An exciton in a polarizable monolayer in a magnetic field

The Rytova–Keldysh attraction with screening length r₀ = 1 is v = ∫₀^∞ e^(−t) dt/√(r² + t²). In excitonic units the relative motion in the continuum plane has H = −½∇² + V, with V = −v + 0.0000125r² for equal masses and zero pseudomomentum in a field B = 0.01. Enclose E, the second level with angular momentum m = 1.

Bounds are rounded outwards (lower ones down, upper ones up), and coefficients so as to lower each tangent and raise the parabola. Gaps and percentages come from the printed numbers.

On radial functions, with measure r dr, H = −½(d²/dr² + (1/r)d/dr) + 0.5/r² + V. Near 0, v ≈ ln(1.123/r) + r, and far out v ≈ 1/r − 1/r³. Since V ≥ −1/r, the Coulomb level with one node, n = 5/2, gives E ≥ −1²/(2·2.5²) = −2/25. V is convex in 1/r, so it lies above its tangent at r = 6.7, −0.0034 − 0.9547/r. Hence E ≥ −0.0034 − 0.9547²/(2·2.5²) ≥ −0.0764. V is concave in r², so it lies below the parabola −0.0992 + 0.0001588r² that touches at r = 15. Its frequency is ω = √0.0003176, so E ≤ −0.0992 + 4ω ≤ −0.0279.

Some values, each from the unrounded v:
r | r·v | V | tangent | parabola
0.3 | 0.470 | −1.57 | −3.19 | −0.0992
1 | 0.755 | −0.755 | −0.958 | −0.0990
3 | 0.930 | −0.310 | −0.322 | −0.0978
5 | 0.968 | −0.193 | −0.194 | −0.0952
8 | 0.986 | −0.122 | −0.123 | −0.0890
10 | 0.991 | −0.0978 | −0.0989 | −0.0833
20 | 0.998 | −0.0449 | −0.0511 | −0.0357
30 | 0.999 | −0.0220 | −0.0352 | 0.0437
50 | 1.00 | 0.0113 | −0.0225 | 0.298

Temple's E ≥ ⟨H⟩ − variance/(ρ − ⟨H⟩) needs a floor ρ under all but two levels of m = 1. The tangent at r = 12, with n = 7/2, gives 0.00436 − 1.025²/(2·3.5²) ≥ −0.03853. That is used as ρ.

Lehmann's and Ritz's bounds from r (1 + αr)exp(−αr), with a geometric sequence of α chosen afresh in each row. The moments (uncertified) are Ritz's, and the variance is that of the mixture with the highest Temple bound. Gaps are relative to the last ⟨v⟩.
functions | first α | ratio | ⟨r⟩ | ⟨v⟩ | variance | lower | upper | gap/⟨v⟩ | seconds, given the α
2 | 0.33 | 2 | 10.1 | 0.132 | 1.6e-4 | −0.0734 | −0.0677 | 0.043 | 0.01
3 | 0.33 | 2 | 10.1 | 0.134 | 5.0e-5 | −0.0695 | −0.0677 | 0.014 | 0.02
4 | 0.3 | 2 | 10.9 | 0.123 | 2.4e-5 | −0.06812 | −0.06735 | 0.0058 | 0.02
6 | 0.4 | 1.3 | 10.1 | 0.132 | 3.9e-6 | −0.06802 | −0.06788 | 0.0011 | 0.03
9 | 0.4 | 1.3 | 10.1 | 0.132 | 4.8e-7 | −0.067894 | −0.067882 | 9.1e-5 | 0.03
13 | 0.3 | 1.3 | 10.1 | 0.132 | 1.4e-8 | −0.06788385 | −0.06788343 | 3.2e-6 | 0.05
18 | 0.2 | 1.3 | 10.1 | 0.132 | 1.7e-9 | −0.067883510 | −0.067883458 | 3.9e-7 | 0.06

So −0.067883510 ≤ E ≤ −0.067883458. Half of the variance comes from r < 0.64 with two functions, and from r < 27 with 18. Relative to ⟨v⟩, the earlier lower bounds fall short of the best upper one by 9.2% (Coulomb) and 6.5% (tangent).

Varying r₀:
r₀ | tangent | parabola | lower | upper
0.35 | −0.0791 | −0.0282 | −0.07530 | −0.07529
0.7 | −0.0779 | −0.028 | −0.07107 | −0.07106
1 | −0.0764 | −0.0279 | −0.06789 | −0.06788
1.4 | −0.0742 | −0.0276 | −0.06422 | −0.06421
2.8 | −0.0664 | −0.0264 | −0.05472 | −0.05471